Eight spin-½ bosons on Haldane's sphere at 2l = 4 with V₀ repulsion, total spin 2

N = 8 spin-½ bosons share the 5 orbitals of one Landau level on a sphere, a finite shell with l = 2. That is the value 2l = (1/2) N of the bosonic integer Hall ν = 2 state. With n_m the number of pairs of angular momentum 2l − m (spin triplets for even m, singlets otherwise), and Haldane's pseudopotentials V_m as coefficients,
H = n₀.
Bound the lowest energy E with total spin S = 2.

After allowing for any numerical error, bounds are rounded outwards (lower ones down, upper ones up), and the certificate's constant down. Gaps come from the printed numbers.

The 5 numbers n_m ≥ 0 sum to 28, of which S(S + 1)/2 + 3N(N − 2)/8 = 21 are triplets. Spread evenly over the pair states they give 12.60, the mean energy of all 1,500 states with S = S_z = 2. The best S = 2 vector in 236 occupation states (20 ms) gives E ≤ 7.15. Gaps to the upper bound are given as shares of the 5.45 gained below that mean.

Minimizing ⟨H⟩ over mean n_m, under conditions that every state obeys, bounds E from below. The rank-k density multipole has the square G_k = 8 + 2 Σ R_k(m) n_m ≥ 0, where the 6j symbol in R_k(m) = 5(−1)^m{2 2 4−m; 2 2 k} makes it a polynomial in x = (4 − m)(5 − m)/12 − 1: R₁ = x, R₂ = (12 x² + x − 4)/7. The spin density gives G′_k = 24 + 2 (Σ_triplet − 3 Σ_singlet) R_k n_m ≥ 0.
With G₁ alone, the minimum 5.57 has n₀ = 39/7, n₁ = 7 and n₂ = 108/7, where R₁ ≈ 0.667, 0, −0.500 and G₁ = 0.
With G₁ and G₂ alone, the minimum 6.08 has n₀ = 213/35, n₁ = 7, n₂ = 96/7 and n₄ = 1.2, where R₂ ≈ 0.286, −0.571, −0.214, 1.000 and G₁ = G₂ = 0.
Each row gives the bound, and the multipole that its minimum violates most (relative to its constant term), both from unrounded n_m.
conditions | E ≥ | gap | worst multipole | time
G_k, k ≤ 1 | 5.57 | 29% | G₂ = −3.4 | <1 ms
G_k, k ≤ 2 | 6.08 | 20% | all ≥ 0 | <1 ms
all G_k, G′_k | 6.08 | 20% | all ≥ 0 | <1 ms

A rounded certificate for the full linear program subtracts
0.364 G₁ + 0.15 G₂ + 0.257 (triplets − 21)
from H, leaving the constant 1.2850 and pair energies ≥ 0.1710. So E ≥ 28·0.1710 + 1.2850 ≥ 6.07. The best trial state's excess of 1.08 over that sits, by unrounded values, in G₂ (60%), G₁ (34%) and n₃ (5%), with the other 1% in smaller terms. The unrounded certificate, which isn't printed, proves the stronger 6.08.

In all, 6.08 ≤ E ≤ 7.15, with the lower bound from the unrounded certificate.

The mean n_m at each optimum, and the structure factor from all the unrounded n_m (uncertified):
m | x | spread evenly | linear program | best trial
0 | 0.67 | 12.60 | 6.09 | 7.15
1 | 0 | 4.90 | 7.00 | 6.82
2 | −0.50 | 7.00 | 13.71 | 11.47
3 | −0.83 | 2.10 | 0 | 0.18
4 | −1.00 | 1.40 | 1.20 | 2.38
G_k/8 for k = 1, …, 4, linear program: 0, 0, 2.14, 2.17.
Best trial: 0.12, 0.54, 1.56, 2.28.

The same conditions, spin by spin:
S | E ≥ | E ≤
0 | 5.31 | 5.75
1 | 5.57 | 6.53
2 | 6.08 | 7.15
3 | 6.85 | 7.63
4 | 8.57 | 9.01
The ground state must have S = 0 or 1. A Zeeman term −B S_z forces S = 4 when B > 2.16, and can't when 0 ≤ B < 0.94.